³⁵Cl in the d5/2–s1/2–d3/2 shell model with a Gaussian force, spin 5/2

³⁵Cl is modelled as nine protons and ten neutrons outside an inert ¹⁶O core, in the finite basis of the orbits 0d5/2, 1s1/2 and 0d3/2 at ε = 0, 0.9 and 5.1 MeV. They interact only through the force v exp(−r₁₂²/(0.6 b)²), for oscillator orbitals of length b, with v = −72, −48, −12 and 30 MeV in triplet-even, singlet-even, triplet-odd and singlet-odd states. Bound E, the lowest of the 400 levels with spin I = 5/2.

Bounds are rounded outwards (lower ones down, upper ones up). Gaps come from the printed numbers, and each set of other percentages is rounded to sum to 100%, counting any unlisted rest.

Diagonal elements of the interaction V, in MeV:
d5/2–d5/2, J = 0…5: −1.70, −1.15, −0.51, −0.83, −0.26, −1.63
d5/2–s1/2, J = 2, 3: −0.44, −1.43 (T = 0) and −0.61, −0.09 (T = 1)
d5/2–d3/2, J = 1…4: −2.97, −1.36, −0.68, −1.63 (T = 0) and −0.15, −0.31, −0.06, −0.88 (T = 1)
s1/2–s1/2, J = 0, 1: −1.35, −2.02
s1/2–d3/2, J = 1, 2: −1.43, −0.77 (T = 0) and −0.09, −0.43 (T = 1)
d3/2–d3/2, J = 0…3: −1.19, −0.95, −0.30, −1.35
Between J = 0 pairs in d5/2, s1/2, d3/2, V ≈ [−1.70, −0.53, −1.26; −0.53, −1.35, −0.43; −1.26, −0.43, −1.19].

Average over all determinants of protons (d5/2)⁶ (s1/2)² (d3/2)¹, neutrons (d5/2)⁶ (s1/2)² (d3/2)². Pair counts times means of the unrounded V, isospin 0 then 1, are 21·(−1.2960) + 45·(−0.4404) for d5/2–d5/2, 12·(−1.0198) + 36·(−0.3023) for d5/2–s1/2, 9·(−1.4672) + 27·(−0.4310) for d5/2–d3/2, 3·(−2.0197) + 3·(−1.3465) for s1/2–s1/2, 3·(−1.0198) + 9·(−0.3023) for s1/2–d3/2 and 1.25·(−1.2276) + 1.75·(−0.4466) for d3/2–d3/2. With Σε = 18.9, this centroid, taken without regard to spin, is −94.29.

H is the sum over 171 pairs of V + (ε₁ + ε₂)/18, whose lowest eigenvalues, with their (J, T), are at least −4.320 (1, 0), −2.830 (0, 1), −2.238 (3, 0), −2.068 (2, 0) and −1.959 (1, 0). So E ≥ 171·(−4.320) ≥ −738.72. By Sasaki's bound one pair state holds at most (19 − 1)/2 = 9 pairs, so filling the multiplets gives E ≥ 27·(−4.320) + 27·(−2.830) + 63·(−2.238) + 45·(−2.068) + 9·(−1.959) ≥ −444.74.

Minimizing ⟨H⟩ over two-body density matrices that obey necessary conditions gives a lower bound. Coupled to good angular momentum, the matrix has 63 entries, with ⟨I²⟩ = 35/4 (which fixes the spin only on average) and ⟨T²⟩ ≥ 3/4. D, Q and G require ⟨O†O⟩ ≥ 0 for O = aa, a†a† and a†a, and T1 and T2 require ⟨O†O + OO†⟩ ≥ 0 for a†a†a† and a†a†a, in blocks labelled by the rank and isospin of O. Where a row's optimum clearly violates a block not yet imposed, one is named.
conditions | blocks, largest size | E ≥ | gap | violated eigenvalue | time
D | 10, 5 | −376.36 | 6223% | G(2, 0): −9.1 | 40 ms
DQ | 20, 5 | −101.60 | 144% | G(1, 1): −0.37 | 50 ms
DG | 22, 8 | −99.54 | 99% | Q(0, 1): −0.14 | 80 ms
DQG | 32, 8 | −97.57 | 55% | T2(3/2, 1/2): −0.12 | 90 ms
+T1 | 45, 22 | −97.50 | 54% | T2(3/2, 1/2): −0.039 | 0.2 s
+T2 | 60, 66 | −96.97 | 42% | – | 2 s
From above, diagonalization (1,395 states, 0.6 s) gives −95.08. So −96.97 ≤ E ≤ −95.08 MeV, with the lower bound from the +T2 row, whose own certificate isn't printed. Gaps to that upper bound are shares of 4.52 MeV, the depth of V's lowest eigenvalue.

In the trial state, the DQG certificate's squares make up its gap of 2.49 MeV (G 79%, Q 21%). Of its 12 G blocks, these matter most. Listed, from unrounded values, are the lowest eigenvalue at the DQ optimum, the MeV lost if the block is dropped, its squares' value in the trial state, and the main transitions in its leading square.
block | eigenvalue | loss | value | transitions
(1, 1) | −0.37 | 0.82 | 0.82 | 60% d3/2→d5/2, 21% d5/2→d5/2, 11% s1/2→s1/2
(1, 0) | −0.25 | 0.63 | 0.16 | 80% d3/2→d5/2, 5% s1/2→s1/2, 5% d3/2→d3/2
(2, 0) | −0.26 | 0.39 | 0.32 | 48% d3/2→s1/2, 34% d3/2→d5/2, 11% s1/2→d5/2
(3, 0) | −0.35 | 0.38 | 0.59 | 53% d5/2→d5/2, 36% d3/2→d5/2, 9% d3/2→d3/2
(0, 1) | −0.14 | 0.040 | 0.03 | 96% d5/2→d5/2
(2, 1) | 0.01 | 0.016 | 0.03 | 36% d3/2→d5/2, 31% d3/2→s1/2, 21% s1/2→d5/2

The orbits' occupations (uncertified), and the number of pairs in the fullest J = 0 isotriplet:
optimum | d5/2 | s1/2 | d3/2 | pairs
DQ | 11.29 | 3.71 | 4.00 | 5.64
DQG | 11.52 | 3.84 | 3.64 | 3.06
+T1 | 11.39 | 3.82 | 3.78 | 3.04
+T2 | 11.50 | 3.85 | 3.65 | 3.01
diagonalization | 11.85 | 3.87 | 3.28 | 2.95

The lowest level of each of these spins, with the same H, has these two lower bounds and upper bound:
I | DQG | +T2 | E ≤
1/2 | −98.31 | −97.80 | −94.89
3/2 | −98.05 | −97.53 | −96.67
5/2 | −97.57 | −96.97 | −95.08
7/2 | −96.81 | −96.10 | −95.09
9/2 | −95.70 | −94.94 | −93.08
11/2 | −94.21 | −93.44 | −90.61
13/2 | −92.33 | −91.57 | −90.19
These figures can't order I = 1/2 or 5/2 against I = 3/2. Above the I = 3/2 level, I = 7/2 lies at 0.57 to 2.44, I = 9/2 lies at 1.73 to 4.45 and I = 11/2 lies at 3.23 to 6.92 MeV, and I = 13/2 lies above it too. A mixture of the I = 3/2 and 7/2 trial states has the same ⟨I²⟩ as I = 5/2 and an energy of at most −96.01, so no further positivity condition could lift that spin's bound above that energy.